Finite-size gap criteria for a qutrit chain with a matrix-product ground state

On an infinite chain with the states |0⟩, |1⟩, |2⟩, Ω has amplitudes ⋯A(s₁)A(s₂)⋯, where
A(0) = [[0,0], [0,2]]
A(1) = [[0,2], [−1,0]]
A(2) = [[1,0], [0,−1]]
In H = Σhᵢ, each h projects 2 adjacent sites on the kernel of their density matrix in Ω. Bound the bulk gap Δ.

All bounds are rounded outwards (lower ones down, upper ones up). The percentage width comes from the printed bounds, as does the percentage after “at least”, which is rounded down.

The entries of A(s₁)A(s₂) give the 2-site states that occur in Ω:
(1,1): −2|11⟩ + |22⟩
(1,2): 4|10⟩ − 2|12⟩ + 2|21⟩
(2,1): −2|01⟩ − |12⟩ + |21⟩
(2,2): 4|00⟩ − 2|02⟩ − 2|11⟩ − 2|20⟩ + |22⟩
They span 4 of 9 dimensions. Products of length 2 span all 2×2 matrices and 3 sites have exactly 4 zero-energy states. So on any longer stretch those differ only by their end indices, and Ω is the infinite chain's only one. The range of h is the orthogonal complement, spanned by these orthogonal vectors (squared norms in brackets):
φ₁ = |02⟩ − |20⟩ (2); φ₂ = |00⟩ + |02⟩ + |20⟩ (3)
φ₃ = |12⟩ + |21⟩ (2); φ₄ = |01⟩ − |10⟩ − |12⟩ + |21⟩ (4)
φ₅ = |11⟩ + 2|22⟩ (5)

H² is H plus anticommutators, and only those of overlapping terms can be negative. Projectors obey {h₁,h₂} ≥ −c(h₁ + h₂), where c² is the largest eigenvalue x < 1 of h₁h₂. Its distinct blocks with such an x above 0, with the inner products of the unnormalized vectors:
φ₁|0⟩, φ₁|2⟩, φ₂|0⟩, φ₂|2⟩, φ₃|1⟩, φ₄|1⟩, φ₅|0⟩, φ₅|2⟩ against |0⟩φ₁, |2⟩φ₁, |0⟩φ₂, |2⟩φ₂, |1⟩φ₃, |1⟩φ₄, |0⟩φ₅, |2⟩φ₅: [[−1,0,1,−1,0,0,0,0], [0,−1,0,−1,0,0,2,0], [−1,0,2,1,0,0,0,0], [1,1,1,1,0,0,2,0], [0,0,0,0,1,1,0,1], [0,0,0,0,−1,−2,1,1], [0,−2,0,2,0,−1,0,0], [0,0,0,0,1,−1,0,4]]; x = 0.811
φ₁|1⟩, φ₂|1⟩, φ₃|0⟩, φ₃|2⟩, φ₄|0⟩, φ₄|2⟩, φ₅|1⟩ against |1⟩φ₁, |1⟩φ₂, |0⟩φ₃, |2⟩φ₃, |0⟩φ₄, |2⟩φ₄, |1⟩φ₅: [[0,0,1,0,1,−1,0], [0,0,1,0,2,1,0], [−1,1,0,0,0,−1,0], [0,0,0,1,0,−1,2], [1,−2,0,0,−1,−1,0], [−1,−1,1,1,−1,−1,−2], [0,0,0,2,0,2,1]]; (x − 1)³(921600x⁴ − 1296384x³ + 458368x² − 6704x + 1) = 0; x = 0.784
So c ≤ 0.901: H² ≥ (1 − 2c)H has coefficient −0.802 and fails.

Finite-size criteria. Let εₘ be the least nonzero level of m consecutive terms. Here ε₅ ≥ 0.0678, so for weights wⱼ the translates of (Σwⱼhⱼ)² sum to at least ε₅(Σwⱼ)²H/5, by Cauchy–Schwarz. That sum counts the products of terms n apart with weight qₙ = Σwⱼwⱼ₊ₙ. Compared with q₁H², it lacks only products of commuting terms, which are ≥ 0, and h² = h bounds its excess.
Knabe's flat weights: w = (1, 1, 1, 1, 1), q = (5, 4, 3, 2, 1), so 4H² + H ≥ (5²/5)·0.0678H, which is empty unless ε₅ > 1/5.
Gosset and Mozgunov's j(m + 1 − j): w = (5, 8, 9, 8, 5), q = (259, 224, 154, 80, 25), so 224H² + 35H ≥ (35²/5)·0.0678H, which is empty unless ε₅ > 1/7.

The transfer map E(X) = ΣA(s)XA(s)ᵀ is [[1,4], [1,5]] on X₁₁,X₂₂ and [[−1,−2], [−2,−1]] on X₁₂,X₂₁. From (x + 3)(x − 1)(x² − 6x + 1) = 0 its top eigenvalue is λ = 3 + 2√2, with left eigenvector L = diag(1, 4.828) and right R = diag(1, 1.207). The next in modulus is −3, so the correlation length is 1.51.

Upper bound. Superpose, with phases zˣ = e^(ikx), the states in which site x has B in place of A, where B(0) = 0, B(1) = 4e₂₂, B(2) = −2e₁₂ + e₂₁ in matrix units eᵢⱼ. A term of H feels only the copies with B under it, and each φ contributes (from unrounded λ, L and R, here and below):
φ | N = ⟨φ|BA + zAB⟩ | tr(N†LNR)/‖φ‖²
φ₁ | 4e₁₂ + 2ze₂₁ | 19.314
φ₂ | −4e₁₂ + 2ze₂₁ | 12.876
φ₃ | (2+2z)e₁₁ + (−2−2z)e₂₂ | 27.314 + 27.314 cos k
φ₄ | (2−2z)e₁₁ + (−2+2z)e₂₂ | 13.657 − 13.657 cos k
φ₅ | (4+4z)e₁₂ + (−2−2z)e₂₁ | 15.451 + 15.451 cos k
The sum 88.61 + 29.11 cos k, over λ²tr(LR) = 232.0, is the energy per site: 0.2565 at k = π. Copies 0,1,2,3 sites apart overlap by 2.59, −0.444, 0.429, −0.187, and the Fourier sum of all overlaps is the squared norm per site, 5.121. So Δ ≤ 0.0501. The single mode Σₓe^(ikx)(Oₓ − ⟨O⟩)Ω with O = |1⟩⟨0| and k = π gives 0.162. Optimizing B on 1, 2, 3, 4, 5 sites (8, 24, 72, 216, 648 parameters, 2 s) gives Δ ≤ 0.0494, 0.0481, 0.0475, 0.0474, 0.0473 at k = π.

The lower bounds from each length follow, but no length makes a finite-size criterion positive. A semidefinite program also finds a γ for which H² − γH splits into positive m-term pieces and positive distant products, so Δ ≥ γ.
m | largest matrix | εₘ ≥ | unknowns in the program | γ | seconds
2 | 14 | 0.0996 | 7 | fails (≈ −0.58) | 0.02
3 | 41 | 0.0858 | 144 | 0.0374 | 0.07
4 | 122 | 0.0744 | 1521 | 0.0444 | 2
5 | 365 | 0.0678 | – | not run | 0.1

So 0.0444 ≤ Δ ≤ 0.0473, a width of 6.1% of the upper bound. The level ε₅ exceeds Δ by at least 43%.

Multiplying A(2) by t and rebuilding h gives these brackets, from γ on 4 terms and B on 4 sites:
t | correlation length | Δ
1/3 | 1.18 | 0.00330 to 0.00358
1/2 | 1.23 | 0.0147 to 0.0158
1 | 1.51 | 0.0444 to 0.0474
2 | 2.59 | 0.0230 to 0.0316
3 | 4.37 | 0.00142 to 0.0135
So t = 1 has a larger gap than t = 1/3, despite its longer correlation length.